Proving Temple's hypothesis for ¹A₁, ³B₂ and ¹B₂ in Li₂⁴⁺ beside two charges −1/2 (square, R = 0.8 bohr)

Two electrons move in the continuum around fixed point charges: Li(1), Li(2), X(1) and X(2) go round a square of side R, where R = 0.8. In atomic units Ĥ = h₁ + h₂ + 1/r₁₂, with h = −∇²/2 − 3/r_Li(1) − 3/r_Li(2) + (1/2)/r_X(1) + (1/2)/r_X(2). Energies omit the Coulomb energy among the centres, −2·(3/2)/0.8 + (1/4)/0.8 + 9/0.8 − 2·(3/2)/1.1314 ≈ 5.161. The point group is C2v, with Li(1) at (0, 0.40, 0.11), Li(2) at (0, −0.40, 0.11), X(1) at (0, −0.40, −0.69) and X(2) at (0, 0.40, −0.69). In each of the sectors ¹A₁ (totally symmetric), ³B₂ (transforming like y) and ¹B₂, the levels are E₀ ≤ E₁ ≤ …, with each multiplet counted once. How much repulsion must a bound on E₁ keep for Temple's inequality to bound E₀?

Bounds are rounded outwards (lower ones and ρ down, upper ones up). Gaps and widths come from the printed numbers, and the gaps are rounded up.

For a normalized ψ of K symmetrized correlated Gaussians, λ = ⟨Ĥ⟩ is an upper bound and r = (Ĥ − λ)ψ is the residual. If λ < ρ ≤ E₁, then (Ĥ − E₀)(Ĥ − ρ) ≥ 0, which gives Temple's E₀ ≥ λ − ‖r‖²/(ρ − λ). Even with half its kinetic energy, h is certified to stay above −12.9. So with T the electrons' kinetic energy and any s > 0, Ĥ + c ≥ (T + s)/2 for c = 25.8 + s/2. Dividing the product by Ĥ + c discounts the residual's short wavelengths, and gives the weighted bound E₀ ≥ λ − μ(ρ + c)/(ρ − λ) for a certified μ ≥ 2⟨r|(T + s)⁻¹|r⟩. Both norms are rounded up far enough to cover the rounding of λ.

The states of h below −0.63 are counted by the eigenvalues above 1 of its Birman–Schwinger kernel. Expanding that in 2024 Sturmians, with a bound on the rest, shows that eigenvalue number 31 is at most 0.966, so there are only 30: 13×a₁ + 7×b₂ + 7×b₁ + 3×a₂. Gaussian orbitals |i⟩ approximate those, and 2×b₂ + a₂ + 3×a₁ + b₁ more, marked °, allow for correlation. Bounds on their residuals prove h ≥ Σ eᵢ|i⟩⟨i| − 0.63(1 − P), where P projects on all 37. These are the main ones used below, with their radius about the centre of |charge|, their mean inverse distance from each kind of centre (which shows where they sit) and their e:

orbital | √⟨r²⟩ | ⟨1/r_Li(1)⟩ | ⟨1/r_X(1)⟩ | e
1a₁ | 0.589 | 2.31 | 1.06 | −8.051
1b₂ | 0.772 | 2.17 | 0.99 | −5.200
2a₁ | 1.36 | 0.99 | 0.75 | −2.790
3a₁ | 1.6 | 0.81 | 0.79 | −2.320
2b₂ | 2.2 | 0.70 | 0.50 | −1.772
3b₂ | 2.2 | 0.57 | 0.58 | −1.403
5a₁ | 2.8 | 0.50 | 0.45 | −1.323
4b₂ | 4.2 | 0.36 | 0.29 | −0.923
8b₂° | 1.7 | 2.12 | 0.81 | −0.085
15a₁° | 2.0 | 1.50 | 0.83 | 0.124

Without repulsion a configuration has its bare energy, the sum of its e. A state with an electron outside P is only known to lie above −8.051 − 0.63 = −8.681, a ceiling on every bound from these orbitals. Bazley's projection restores part of the repulsion: by Cauchy–Schwarz, 1/r₁₂ is at least the operator that is (Q r₁₂ Q)⁻¹ on a set Q of configurations and 0 elsewhere, so that replacement lowers every level. A bound is set either by an eigenvalue of the matrix inside Q or by something left outside. Q starts from the lowest two configurations. Each later step adds the lowest one outside if that holds the bound down, and otherwise the one that gains most at that step. The first few give a certificate: with their bare energies D on a diagonal and a rounded matrix M ≥ Q r₁₂ Q, completing squares in D + M⁻¹ − x leaves as many negative ones as there are eigenvalues below x. That is done with the exact M⁻¹ and shown rounded, without terms under 0.0005, and rounding M and x can leave it a little below the table's row for the same configurations. The conclusions use each table's last row, and not these short certificates. Each table also shows how far below λ the two bounds on E₀ fall with that ρ, rounded up.

¹A₁ has 16·17/2 (a₁⊗a₁) + 9·10/2 (b₂⊗b₂) + 8·9/2 (b₁⊗b₁) + 4·5/2 (a₂⊗a₂) = 227 configurations. With K = 256 (53 s), λ = −14.4129777, ‖r‖² = 0.367, s = 5, c = 28.3 and μ = 2.97×10⁻⁶.

added to Q | its bare energy | ρ set by | ρ | ρ − λ | Temple gap | weighted gap
nothing |  | 1a₁ 2a₁ | −10.841 | 3.5719777 | 0.103 | 0.0000146
(1a₁)² | −8.051 − 8.051 = −16.102 | 1a₁ 2a₁ | −10.841 | 3.5719777 | 0.103 | 0.0000146
1a₁ 2a₁ | −8.051 − 2.790 = −10.841 | (1b₂)² | −10.400 | 4.0129777 | 0.0915 | 0.0000133
(1b₂)² | −5.200 − 5.200 = −10.400 | 1a₁ 3a₁ | −10.371 | 4.0419777 | 0.0908 | 0.0000132
1a₁ 3a₁ | −8.051 − 2.320 = −10.371 | Q's matrix | −10.041 | 4.3719777 | 0.0840 | 0.0000125
1a₁ 5a₁ | −8.051 − 1.323 = −9.374 | Q's matrix | −10.026 | 4.3869777 | 0.0837 | 0.0000124
1a₁ 15a₁° | −8.051 + 0.124 = −7.927 | Q's matrix | −10.016 | 4.3969777 | 0.0835 | 0.0000124
all 227 |  | Q's matrix | −9.939 | 4.4739777 | 0.0821 | 0.0000122

Dropping the repulsion already gives ρ > λ. For the first three, with x = −10.036:

rows of M | rows of M⁻¹, to four decimals | diagonal of D + M⁻¹ − x
0.736  −0.080  −0.186 | 1.4380  0.0868  0.2765 | −4.6280
−0.080  1.252  0.023 | 0.0868  0.8043  −0.0025 | −0.0007
−0.186  0.023  0.960 | 0.2765  −0.0025  1.0953 | 0.7313

The quadratic form is about −4.628(v₁ − 0.019v₂ − 0.060v₃)² + 0.748(v₃ + 0.004v₂)² + 0.0009v₂². Outside Q nothing is below 1a₁ 3a₁ at −10.371, so E₁ ≥ −10.371.

³B₂ has 16·9 (a₁⊗b₂) + 8·4 (b₁⊗a₂) = 176 configurations. With K = 256 (54 s), λ = −12.1757169, ‖r‖² = 0.355, s = 5, c = 28.3 and μ = 4.15×10⁻⁶.

added to Q | its bare energy | ρ set by | ρ | ρ − λ | Temple gap | weighted gap
nothing |  | 1a₁ 2b₂ | −9.823 | 2.3527169 | 0.151 | 0.0000326
1a₁ 1b₂ | −8.051 − 5.200 = −13.251 | 1a₁ 2b₂ | −9.823 | 2.3527169 | 0.151 | 0.0000326
1a₁ 2b₂ | −8.051 − 1.772 = −9.823 | 1a₁ 3b₂ | −9.454 | 2.7217169 | 0.131 | 0.0000288
1a₁ 3b₂ | −8.051 − 1.403 = −9.454 | Q's matrix | −9.333 | 2.8427169 | 0.125 | 0.0000277
1a₁ 4b₂ | −8.051 − 0.923 = −8.974 | Q's matrix | −9.322 | 2.8537169 | 0.125 | 0.0000276
1a₁ 8b₂° | −8.051 − 0.085 = −8.136 | Q's matrix | −9.306 | 2.8697169 | 0.124 | 0.0000275
1b₂ 3a₁ | −5.200 − 2.320 = −7.520 | Q's matrix | −9.303 | 2.8727169 | 0.124 | 0.0000275
all 176 |  | Q's matrix | −9.292 | 2.8837169 | 0.124 | 0.0000274

Dropping the repulsion already gives ρ > λ. For the first three, with x = −9.334:

rows of M | rows of M⁻¹, to four decimals | diagonal of D + M⁻¹ − x
1.049  −0.155  0.024 | 0.9641  0.0718  −0.0086 | −2.9529
−0.155  2.072  −0.067 | 0.0718  0.4885  0.0145 | −0.0005
0.024  −0.067  2.137 | −0.0086  0.0145  0.4685 | 0.3485

The quadratic form is about −2.953(v₁ − 0.024v₂ + 0.003v₃)² + 0.349(v₃ + 0.041v₂)² + 0.0006v₂². Outside Q nothing is below 1a₁ 4b₂ at −8.974, so E₁ ≥ −9.334, against the table's −9.333.

¹B₂ has 16·9 (a₁⊗b₂) + 8·4 (b₁⊗a₂) = 176 configurations. With K = 256 (51 s), λ = −11.3751479, ‖r‖² = 0.518, s = 5, c = 28.3 and μ = 6.36×10⁻⁶.

added to Q | its bare energy | ρ set by | ρ | ρ − λ | Temple gap | weighted gap
nothing |  | 1a₁ 2b₂ | −9.823 | 1.5521479 | 0.334 | 0.0000758
1a₁ 1b₂ | −8.051 − 5.200 = −13.251 | 1a₁ 2b₂ | −9.823 | 1.5521479 | 0.334 | 0.0000758
1a₁ 2b₂ | −8.051 − 1.772 = −9.823 | 1a₁ 3b₂ | −9.454 | 1.9211479 | 0.270 | 0.0000624
1a₁ 3b₂ | −8.051 − 1.403 = −9.454 | Q's matrix | −9.317 | 2.0581479 | 0.252 | 0.0000587
1a₁ 8b₂° | −8.051 − 0.085 = −8.136 | Q's matrix | −9.300 | 2.0751479 | 0.250 | 0.0000583
1a₁ 4b₂ | −8.051 − 0.923 = −8.974 | Q's matrix | −9.280 | 2.0951479 | 0.248 | 0.0000578
1b₂ 3a₁ | −5.200 − 2.320 = −7.520 | Q's matrix | −9.273 | 2.1021479 | 0.247 | 0.0000576
all 176 |  | Q's matrix | −9.252 | 2.1231479 | 0.244 | 0.0000571

Dropping the repulsion already gives ρ > λ. For the first three, with x = −9.318:

rows of M | rows of M⁻¹, to four decimals | diagonal of D + M⁻¹ − x
0.677  −0.193  0.029 | 1.5181  0.1415  −0.0162 | −2.4149
−0.193  2.063  −0.067 | 0.1415  0.4984  0.0137 | −0.0066
0.029  −0.067  2.133 | −0.0162  0.0137  0.4695 | 0.3335

The quadratic form is about −2.415(v₁ − 0.059v₂ + 0.007v₃)² + 0.334(v₃ + 0.038v₂)² + 0.0012v₂². Outside Q nothing is below 1a₁ 4b₂ at −8.974, so E₁ ≥ −9.318, against the table's −9.317.

Below, E₀ is enclosed by λ and the smallest gap. Separate Ritz calculations bound E₁ from above. The width of E₀'s enclosure is given relative to the ionization energy (the ion's ground energy, from a separate trial function, less this level's upper bound: −8.049 + 14.412 = 6.363 for ¹A₁, −8.049 + 12.175 = 4.126 for ³B₂, −8.049 + 11.375 = 3.326 for ¹B₂).

sector | leading configurations of E₀ → E₁ (uncertified) | E₀ | width | E₁ | E₁ − E₀
¹A₁ | (1a₁)² (98%) → 1a₁ 2a₁ (89%) | [−14.4129899, −14.4129777] | 0.00019% | [−9.939, −9.898] | [4.473, 4.515]
³B₂ | 1a₁ 1b₂ (over 99%) → 1a₁ 2b₂ (95%) | [−12.1757443, −12.1757169] | 0.00066% | [−9.292, −9.270] | [2.883, 2.906]
¹B₂ | 1a₁ 1b₂ (97%) → 1a₁ 2b₂ (89%) | [−11.3752050, −11.3751479] | 0.0017% | [−9.252, −9.205] | [2.123, 2.171]

The second Ritz value of ψ's Gaussians, −9.780 in ¹A₁, −9.215 in ³B₂ and −9.176 in ¹B₂, is above E₁ and would be a false ρ. The lowest triplet is ³B₂, as the same methods give ³B₁ ≥ −10.097, ³A₁ ≥ −10.035 and ³A₂ ≥ −9.011.